Density-matrix bounds for silylacetylene (H₃SiCCH) as the C1–C2 bond stretches, (6e, 6o)

The model geometry is C3v, with these bond lengths in Å: C1–C2 1.22; Si–C2 1.83; C1–H1 1.07; Si–H2, Si–H3, Si–H4 1.49. Angles: C2–C1–H1 180°, C1–C2–Si 180°, H2–Si–C2 110°. From there C1–C2 is set to r = 1, 1.22, 1.5, 1.8, 2.1, 2.4 and 3 Å, the pieces moving rigidly. At each point H is the Coulomb Hamiltonian of 6 electrons in the 6 natural orbitals of a ¹A′ CASSCF/def2-SVP solution, with 12 inner orbitals (10 a′, 2 a″) kept full. This finite model is defined by its integrals in double precision, and its lower bounds say nothing about the continuum.

Orbitals at 1.22 Å (Cs labels; main atomic weights):
1 (a′): σ(C1–C2); C2 2p 33%, C1 2p 28%, C1 2s 21%
2 (a′), 3 (a″): π(C1–C2); C2 2p 50%, C1 2p 49%
4 (a′), 5 (a″): π*(C1–C2); C1 2p 51%, C2 2p 48%
6 (a′): σ*(C1–C2); C1 2s 38%, C2 2s 32%

E(r) is H's lowest singlet eigenvalue, in millihartree (mEh) from −366.781 hartree. The correlation energy will mean its depth below the restricted Hartree–Fock solution of H that is reached from Φ, the closed-shell determinant of these orbitals with most weight in that state. How do the lower bounds hold up along this path, and do MP2 or coupled cluster fall below them?

Energy bounds are rounded outwards (lower ones down, upper ones up), and MP2, CCSD and CCSD(T) energies towards E. The bounds' gaps, and the percentages that follow, come from the printed numbers.

⟨H⟩ is linear in the one- and two-electron density matrices (the moments), so its minimum under conditions that every state obeys is a lower bound, here certified in interval arithmetic. The minimizing moments are called the optimum. With annihilators a, occupations n = a†a and their total N, ⟨B†B⟩ ≥ 0 for any linear combination B of monomials aa (D), a†a† (Q) or a†a (G). For aaa (T1) or a†aa (T2), the three-electron terms cancel in ⟨B†B + BB†⟩ ≥ 0. The moments are spin-invariant, and obey the sum rules ⟨X(N − 6)⟩ = ⟨XS_z⟩ = 0 for X = 1 or a†a.

Full CI gives the trial state Ψ (¹A′), which is numerically exact, so the gaps below are the lower bounds' own slack.
r | natural occupations | weight of Φ | correlation energy | E ≤
1 Å | 1.99 1.97 1.97 0.03 0.03 0.01 | 0.96 | 74.8 | 49.724
1.22 Å | 1.98 1.94 1.94 0.06 0.06 0.02 | 0.93 | 104 | −103.971
1.5 Å | 1.96 1.87 1.87 0.13 0.13 0.04 | 0.86 | 152 | −28.807
1.8 Å | 1.91 1.70 1.70 0.30 0.30 0.10 | 0.70 | 213 | 100.37
2.1 Å | 1.78 1.42 1.42 0.57 0.57 0.23 | 0.43 | 251 | 188.64
2.4 Å | 1.57 1.21 1.21 0.79 0.79 0.43 | 0.24 | 327 | 231.010
3 Å | 1.23 1.06 1.06 0.94 0.94 0.77 | 0.11 | 293 | 253.932

Lower bounds, with each gap as a share of the correlation energy:
r | DQ | DQG | DQG+T1 | DQG+T1+T2
1 Å | −231 (375%) | 47.20 (3.4%) | 48.247 (2.0%) | 49.452 (0.36%)
1.22 Å | −537 (416%) | −108.20 (4.1%) | −106.78 (2.7%) | −104.668 (0.67%)
1.5 Å | −724 (457%) | −37.72 (5.9%) | −34.46 (3.7%) | −30.647 (1.2%)
1.8 Å | −908 (473%) | 87.25 (6.2%) | 92.96 (3.5%) | 96.99 (1.6%)
2.1 Å | −1093 (511%) | 174.62 (5.6%) | 182.20 (2.6%) | 185.97 (1.1%)
2.4 Å | −1251 (453%) | 220.77 (3.1%) | 228.18 (0.87%) | 230.037 (0.30%)
3 Å | −1476 (590%) | 251.61 (0.79%) | 253.790 (0.048%) | 253.852 (0.027%)
mean seconds | 0.04 | 0.07 | 0.1 | 0.6

Next is the DQG optimum, uncertified. An eigenvalue is the least value of a condition's mean square over B with coefficients of norm 1 (– if above −10⁻⁵).
r | DQG gap | largest difference from Ψ's occupations | T1 eigenvalue | T2 eigenvalue | gap closed by T1
1 Å | 2.524 | 0.0017 | −0.0018 | −0.0021 | 41%
1.22 Å | 4.229 | 0.0056 | −0.0024 | −0.0033 | 34%
1.5 Å | 8.913 | 0.017 | −0.0055 | −0.0098 | 37%
1.8 Å | 13.12 | 0.013 | −0.019 | −0.027 | 44%
2.1 Å | 14.02 | 0.020 | −0.039 | −0.053 | 54%
2.4 Å | 10.24 | 0.054 | −0.070 | −0.085 | 72%
3 Å | 2.322 | 0.049 | −0.078 | −0.11 | 94%

At 1.22 Å, Ψ has the leading weights |222000⟩ 0.932, |211110⟩ 0.019, |202200⟩ 0.016 (digits are occupations of that point's natural orbitals, in order). The DQG optimum violates T2, for example on orbitals 1 [σ(C1–C2)], 3 [π(C1–C2)], 4, 5 [π*(C1–C2)] and 6 [σ*(C1–C2)]. Take B₁ = a†₄↓a₅↑a₃↑ and B₂ = a†₄↓a₆↑a₁↑ (braces are anticommutators).
rounded mean of | Ψ | DQG
{B₁†, B₁} = n₃↑(1−n₄↓)n₅↑ + (1−n₃↑)n₄↓(1−n₅↑) = n₄↓ − n₃↑n₄↓ + n₃↑n₅↑ − n₄↓n₅↑ | 0.0012 | 0.0008
{B₂†, B₂} = n₁↑(1−n₄↓)n₆↑ + (1−n₁↑)n₄↓(1−n₆↑) | 0.0012 | 0.0005
{B₁†, B₂} = [(1−n₄↓) + n₄↓]a†₃↑a†₅↑a₆↑a₁↑ = a†₃↑a†₅↑a₆↑a₁↑ | 0.0007 | 0.0012
In the last column the cross term's size exceeds the Cauchy–Schwarz limit √(0.0008×0.0005) = 0.0006. For B = B₁ − B₂, ⟨B†B + BB†⟩ = 0.0008 + 0.0005 − 2×0.0012 = −0.0011, against 0.0010 in Ψ. Alone, this 2×2 block gives E ≥ −108.17, closing 0.7% of the gap.

That optimum also violates T1, for example on orbitals 2 [π(C1–C2)], 4 [π*(C1–C2)] and 6 [σ*(C1–C2)]. Take B₁ = a₆↓a₆↑a₂↑ and B₂ = a₄↓a₄↑a₂↑.
rounded mean of | Ψ | DQG
{B₁†, B₁} = n₂↑n₆↑n₆↓ + (1−n₂↑)(1−n₆↑)(1−n₆↓) = 1 − n₂↑ − n₆↑ − n₆↓ + n₂↑n₆↑ + n₂↑n₆↓ + n₆↑n₆↓ | 0.0292 | 0.0315
{B₂†, B₂} = n₂↑n₄↑n₄↓ + (1−n₂↑)(1−n₄↑)(1−n₄↓) | 0.0009 | −0.0001
{B₁†, B₂} = [n₂↑ + (1−n₂↑)]a†₆↑a†₆↓a₄↓a₄↑ = a†₆↑a†₆↓a₄↓a₄↑ | 0.0029 | 0.0044
The last column's −0.0001 for B₂ is already impossible, and the cross term makes it worse. For B = B₁ − 5B₂, ⟨B†B + BB†⟩ = 0.0315 − 25×0.0001 − 10×0.0044 = −0.0150, against 0.0227 in Ψ. Alone, this 2×2 block gains next to nothing.

At 2.1 Å, where the DQG gap is largest in mEh, Ψ has the leading weights |222000⟩ 0.432, |211110⟩ 0.122, |202200⟩ 0.114. The DQG optimum violates T1, for example on orbitals 1 [σ(C1–C2)], 2, 3 [π(C1–C2)], 4, 5 [π*(C1–C2)] and 6 [σ*(C1–C2)]. Take B₁ = a₆↓a₅↑a₄↑, B₂ = a₅↓a₂↑a₁↑ and B₃ = a₆↓a₃↑a₂↑, with {B₁†, B₂} = 0.
rounded mean of | Ψ | DQG
{B₁†, B₁} = n₄↑n₅↑n₆↓ + (1−n₄↑)(1−n₅↑)(1−n₆↓) = 1 − n₄↑ − n₅↑ − n₆↓ + n₄↑n₅↑ + n₄↑n₆↓ + n₅↑n₆↓ | 0.501 | 0.476
{B₂†, B₂} = n₁↑n₂↑n₅↓ + (1−n₁↑)(1−n₂↑)(1−n₅↓) | 0.191 | 0.236
{B₃†, B₃} = n₂↑n₃↑n₆↓ + (1−n₂↑)(1−n₃↑)(1−n₆↓) | 0.106 | 0.019
{B₁†, B₃} = [n₆↓ + (1−n₆↓)]a†₄↑a†₅↑a₃↑a₂↑ = a†₄↑a†₅↑a₃↑a₂↑ | 0.070 | 0.097
{B₂†, B₃} = −[n₂↑ + (1−n₂↑)]a†₁↑a†₅↓a₆↓a₃↑ = −a†₁↑a†₅↓a₆↓a₃↑ | 0.102 | 0.080
For B = B₁ + B₂ − 3B₃, the last column gives ⟨B†B + BB†⟩ = 0.476 + 0.236 + 9×0.019 − 6×0.097 − 6×0.080 = −0.179, against 0.614 in Ψ. Alone, this 3×3 block gives E ≥ 174.87, closing 1.8% of the gap.

That optimum also violates T2, for example on orbitals 2, 3 [π(C1–C2)], 4, 5 [π*(C1–C2)] and 6 [σ*(C1–C2)]. Take B₁ = a†₆↓a₃↑a₂↑ and B₂ = a†₆↓a₅↑a₄↑.
rounded mean of | Ψ | DQG
{B₁†, B₁} = n₂↑n₃↑(1−n₆↓) + (1−n₂↑)(1−n₃↑)n₆↓ = n₆↓ + n₂↑n₃↑ − n₂↑n₆↓ − n₃↑n₆↓ | 0.466 | 0.479
{B₂†, B₂} = n₄↑n₅↑(1−n₆↓) + (1−n₄↑)(1−n₅↑)n₆↓ | 0.072 | −0.001
{B₁†, B₂} = [(1−n₆↓) + n₆↓]a†₂↑a†₃↑a₅↑a₄↑ = a†₂↑a†₃↑a₅↑a₄↑ | 0.070 | 0.097
The last column's −0.001 for B₂ is already impossible, and the cross term makes it worse. For B = B₁ − 4B₂, ⟨B†B + BB†⟩ = 0.479 − 16×0.001 − 8×0.097 = −0.313, against 1.058 in Ψ. Alone, this 2×2 block gives E ≥ 174.77, closing 1.1% of the gap.

At 3 Å, Ψ has the leading weights |211110⟩ 0.114, |222000⟩ 0.105, |202200⟩ 0.086. The DQG optimum violates T1, for example on orbitals 3 [π(C1–C2)] and 4, 5 [π*(C1–C2)]. Take B₁ = a₄↑a₃↓a₃↑ and B₂ = a₅↓a₅↑a₄↑.
rounded mean of | Ψ | DQG
{B₁†, B₁} = n₃↑n₃↓n₄↑ + (1−n₃↑)(1−n₃↓)(1−n₄↑) = 1 − n₃↑ − n₃↓ − n₄↑ + n₃↑n₃↓ + n₃↑n₄↑ + n₃↓n₄↑ | 0.335 | 0.488
{B₂†, B₂} = n₄↑n₅↑n₅↓ + (1−n₄↑)(1−n₅↑)(1−n₅↓) | 0.340 | 0.147
{B₁†, B₂} = [n₄↑ + (1−n₄↑)]a†₃↑a†₃↓a₅↓a₅↑ = a†₃↑a†₃↓a₅↓a₅↑ | −0.336 | −0.314
In the last column the cross term's size exceeds the Cauchy–Schwarz limit √(0.488×0.147) = 0.268. For B = B₁ + 2B₂, ⟨B†B + BB†⟩ = 0.488 + 4×0.147 − 4×0.314 = −0.180, against 0.351 in Ψ. Alone, this 2×2 block, the better of two tried, gives E ≥ 251.65, closing 1.7% of the gap.

MP2, CCSD (iterated from the CISD amplitudes) and CCSD(T) are floating-point values for the same H, on the restricted Hartree–Fock solution that Φ relaxes to. A value below a lower bound is marked with the first rung that shows it. A – means that the method was not run, the reference being too poor, or did not converge. Unmarked values lie above E.
r | HOMO–LUMO gap (hartree) | MP2 | CCSD | CCSD(T)
1 Å | 0.98 | 59.2 | 50.09 | 50.08
1.22 Å | 0.73 | −94.8 | −102.82 | −102.84
1.5 Å | 0.53 | −24.8 | −25.3 | −25.4
1.8 Å | 0.42 | 198.4 | 107.9 | 80.6 < DQG
2.1 Å | 0.39 | 385.6 | 208.6 | 74.3 < DQG
2.4 Å | 0.25 | 483.4 | – | –
3 Å | 0.18 | 433.6 | – | –
CCSD(T) is below this H's exact energy at 1.8 Å and 2.1 Å, at 2.1 Å by at least 185.97 − 74.3 = 111.67 mEh (44% of the correlation energy).

One point's lower bound and another's upper bound enclose E(3 Å) − E(1.22 Å), which the trial energies put at 357.903.
conditions | at least | at most | width over that
DQG | 251.61 − (−103.971) = 355.581 | 253.932 − (−108.20) = 362.132 | 1.8%
DQG+T1 | 253.790 − (−103.971) = 357.761 | 253.932 − (−106.78) = 360.712 | 0.82%
DQG+T1+T2 | 253.852 − (−103.971) = 357.823 | 253.932 − (−104.668) = 358.6 | 0.22%
DQG proves that 1.22 Å is the lowest of these points in this orbital space, whereas DQ cannot rule out 1 Å, 1.5 Å, 1.8 Å, 2.1 Å, 2.4 Å or 3 Å.